A lower bound worked in full for the 2-aminoallyl radical (C₃H₆N), (3e, 3o)

The model geometry is Cs, with these bond lengths in Å: C1–C2, C2–C3 1.38; C2–N 1.39; C1–H1, C3–H5 1.07; C1–H2, C3–H6 1.07; N–H3, N–H4 1.01. Angles: C1–C2–N 119°, H3–N–C2 115°, H1–C1–C2 121°, H2–C1–C2 121°. Dihedrals: C1–C2–N–H3 23°, C3–C2–N–H3 −160°, H1–C1–C2–N 176°, H2–C1–C2–N −3°. H is the Coulomb Hamiltonian of 3 electrons in the 3 natural orbitals of a ²A″ CASSCF/cc-pVDZ solution, with 14 inner orbitals (9 a′, 5 a″) kept full.

Orbitals (Cs labels; main atomic weights):
1 (a′): π(C–C); C1/C3 2p 56%, C2 2p 39%
2 (a″): nonbonding; C1/C3 2p 98%
3 (a′): π*(C–C); C2 2p 51%, C1/C3 2p 43%

With E_pq = Σ_σ a†_pσ a_qσ, and leaving out the constant energy of the nuclei and inner orbitals, H = Σ h_pq E_pq + ½ Σ (pq|rs)(E_pq E_rs − δ_qr E_ps). The integrals below, rounded to whole millihartrees (mEh), define this finite model, whose lower bounds say nothing about the continuum. Those not related to them by permutation symmetry are zero.
h₁₁ = −1057, h₂₂ = −884, h₃₃ = −693, h₁₃ = −35
(11|11) = 385, (22|22) = 379, (33|33) = 425, (11|22) = 351, (11|33) = 394, (22|33) = 354
(12|12) = 107, (13|13) = 86, (23|23) = 88
(11|13) = 33, (12|23) = −92, (13|22) = −38, (13|33) = 48

Enclose its lowest doublet energy E by a trial state and a certificate short enough to check.

Energy bounds are rounded outwards (lower ones down, upper ones up), and floors on eigenvalues and the certificate's constant are rounded down. Gaps come from the printed energies.

The determinant Φ with occupations |210⟩ has E₀ = 2h₁₁ + h₂₂ + (11|11) + 2(11|22) − (12|12) = −2018. These orthogonal functions have its spin:
E₂₁E₃₂Φ, with squared norm 2 and coupling to Φ −h₁₃ − (11|13) + 2(12|23) − (13|22) = −144
E₃₁²Φ/2, with coupling to Φ (13|13) = 86, lies −2h₁₁ + 2h₃₃ − (11|11) + (33|33) − 2(11|22) + 2(22|33) + (12|12) − (23|23) = 793 above it
On Φ and these, H − E₀ has the lower triangle [0; −144, 1006; 86, 117, 793]. The coefficients 1, 0.15, −0.13 give E ≤ −2018 − 34.0863/1.0619 ≤ −2050.09. Full CI, which is numerically exact, gives E ≤ −2056.734, so the correlation energy E₀ − E is 38.734 mEh.

On 3 electrons, H is a sum over pairs of K = (h + h′)/2 + v, where h and h′ act on the pair's two electrons and v is their repulsion. A doublet has on average 1.5 singlet and 1.5 triplet pairs. Each costs at least K's lowest eigenvalue for its spin (the D condition). The normalized pair 11 has 2×(−1057)/2 + 385 = −672.0, and 12 has (−1057 − 884)/2 + 351 ± 107. Here are K's blocks, as rounded lower triangles, each with a floor on its eigenvalues that was proved by exact elimination.
Singlet 11, 13, 22, 33: [−672.0; 21.9, −395.0; 107.0, −130.1, −505.0; 86.0, 43.1, 88.0, −268.0] ≥ −744.1
Singlet 12, 23: [−512.5; −147.5, −346.5] ≥ −598.8
Triplet 12, 23: [−726.5; −36.5, −522.5] ≥ −732.9
Triplet 13: −567.0
So E ≥ −1.5×744.1 − 1.5×732.9 = −2215.5, a gap of 410% of the correlation energy.

Holes give the Q condition. The full shell has the Fock elements F₁₁ = −1057 + 385 + 2×351 − 107 + 2×394 − 86 = 625, F₂₂ = −884 + 379 + 2×351 − 107 + 2×354 − 88 = 710, F₃₃ = −693 + 425 + 2×394 − 86 + 2×354 − 88 = 1054 and F₁₃ = 62, and the energy tr(h + F) = −245. Its 3 holes have −F for h and the same repulsion, and form 1.5 singlet and 1.5 triplet pairs.
Singlet 11, 13, 22, 33: [−240.0; 2.8, −359.5; 107.0, −130.1, −331.0; 86.0, 24.0, 88.0, −629.0] ≥ −670.7
Singlet 12, 23: [−209.5; −161.0, −440.0] ≥ −522.8
Triplet 12, 23: [−423.5; −23.0, −616.0] ≥ −618.8
Triplet 13: −531.5
So E ≥ −245 − 1.5×670.7 − 1.5×618.8 ≥ −2179.3, a gap of 316%.

Subtracting squares first does better. Let γ_pq = ⟨E_pq⟩ and Γ_pq,rs = Σ_στ ⟨a†_pσ a†_qτ a_sτ a_rσ⟩ = Γ_qp,sr = Γ_rs,pq in a real state, so that ⟨H⟩ = Σ h_pq γ_pq + ½ Σ (pr|qs) Γ_pq,rs. ‖B‖² is ⟨B†B⟩ summed over any spin components, P†_pq = a†_p↑a†_q↓ + a†_q↑a†_p↓ (one term if p = q), and σ_pq = a†_p σ a_q with Pauli's matrices.
s₁ = ‖E₁₂ − 0.72E₂₃ − 0.29E₃₂ + 0.22E₂₁‖² = 0.0484γ₁₁ + 1.0841γ₂₂ + 0.5184γ₃₃ − 0.3168γ₁₃ + 1.0484Γ₁₂,₂₁ + 0.6025Γ₂₃,₃₂ + 0.44Γ₁₁,₂₂ − 0.8968Γ₁₂,₂₃ − 1.5676Γ₁₃,₂₂ + 0.4176Γ₂₂,₃₃
s₂ = ‖P†₂₂ + 0.49P†₁₁ + 0.08P†₃₃‖² = 1.2465 − 0.2401γ₁₁ − γ₂₂ − 0.0064γ₃₃ + 0.12005Γ₁₁,₁₁ + 0.5Γ₂₂,₂₂ + 0.0032Γ₃₃,₃₃ + 0.49Γ₁₁,₂₂ + 0.0392Γ₁₁,₃₃ + 0.08Γ₂₂,₃₃
s₃ = ‖P†₁₁ + 0.6P†₁₃ + 0.16P†₃₃‖² = 1.7456 − 1.36γ₁₁ − 0.3856γ₃₃ − 1.392γ₁₃ + 0.5Γ₁₁,₁₁ + 0.36Γ₁₃,₁₃ + 0.36Γ₁₃,₃₁ + 0.0128Γ₃₃,₃₃ + 1.2Γ₁₁,₁₃ + 0.16Γ₁₁,₃₃ + 0.192Γ₁₃,₃₃
s₄ = ‖σ₁₃ + 0.17σ₂₂ − 0.14σ₃₁‖² = 0.0588γ₁₁ + 0.0867γ₂₂ + 3γ₃₃ − 2.0392Γ₁₃,₁₃ − 1.0196Γ₁₃,₃₁ − 0.0867Γ₂₂,₂₂ + 0.84Γ₁₁,₃₃ − 0.5848Γ₁₂,₂₃ − 0.2924Γ₁₂,₃₂

In ⟨H⟩ − 145.8s₁ − 80.3s₂ − 67.6s₃ − 42.4s₄, these coefficients change:
constant: −1.2465×80.3 − 1.7456×67.6 ≥ −218.1
γ₁₁: −1057 − 0.0484×145.8 + 0.2401×80.3 + 1.36×67.6 − 0.0588×42.4 ≈ −955.33
γ₂₂: −884 − 1.0841×145.8 + 80.3 − 0.0867×42.4 ≈ −965.44
γ₃₃: −693 − 0.5184×145.8 + 0.0064×80.3 + 0.3856×67.6 − 3×42.4 ≈ −869.2
γ₁₃: −70 + 0.3168×145.8 + 1.392×67.6 ≈ 70.29
Γ₁₁,₁₁: 192.5 − 0.12005×80.3 − 0.5×67.6 ≈ 149.06
Γ₁₂,₂₁: 107 − 1.0484×145.8 ≈ −45.86
Γ₁₃,₁₃: 394 − 0.36×67.6 + 2.0392×42.4 ≈ 456.13
Γ₁₃,₃₁: 86 − 0.36×67.6 + 1.0196×42.4 ≈ 104.9
Γ₂₂,₂₂: 189.5 − 0.5×80.3 + 0.0867×42.4 ≈ 153.03
Γ₂₃,₃₂: 88 − 0.6025×145.8 ≈ 0.16
Γ₃₃,₃₃: 212.5 − 0.0032×80.3 − 0.0128×67.6 ≈ 211.38
Γ₁₁,₁₃: 66 − 1.2×67.6 = −15.12
Γ₁₁,₂₂: 107 − 0.44×145.8 − 0.49×80.3 ≈ 3.5
Γ₁₁,₃₃: 86 − 0.0392×80.3 − 0.16×67.6 − 0.84×42.4 ≈ 36.42
Γ₁₂,₂₃: −184 + 0.8968×145.8 + 0.5848×42.4 ≈ −28.45
Γ₁₂,₃₂: −76 + 0.2924×42.4 ≈ −63.6
Γ₁₃,₂₂: −184 + 1.5676×145.8 ≈ 44.56
Γ₁₃,₃₃: 96 − 0.192×67.6 ≈ 83.02
Γ₂₂,₃₃: 88 − 0.4176×145.8 − 0.08×80.3 ≈ 20.69
Sharing each, unrounded, among its equal moments gives new integrals, and a new K.
Singlet 11, 13, 22, 33: [−657.21; 14.16, −351.25; 3.50, 31.51, −659.39; 36.42, 83.56, 20.69, −446.45] ≥ −663.36
Singlet 12, 23: [−655.24; −28.45, −563.16] ≥ −663.33
Triplet 12, 23: [−563.53; 0.00, −563.48] ≥ −563.53
Triplet 13: at least −561.04
So E ≥ −218.1 − 1.5×663.36 − 1.5×563.53 ≥ −2058.44, a gap of 4.4%, and with the short trial state −2058.44 ≤ E ≤ −2050.09.

What each square buys, with the weights optimized afresh each time:
square | E ≥ with those up to it | E ≥ with all but it
s₁ | −2098.0 | −2185.4
s₂ | −2073.2 | −2093.7
s₃ | −2061.8 | −2073.1
s₄ | −2058.4 | −2061.8

A semidefinite program over all squares of aa, a†a† and a†a (DQG) certifies −2058.140 (a gap of 3.6%, in 0.02 s). Adding T1 and T2′, the sums of two squares of cubic operators whose three-electron terms cancel, gives −2056.735 (exact but for rounding).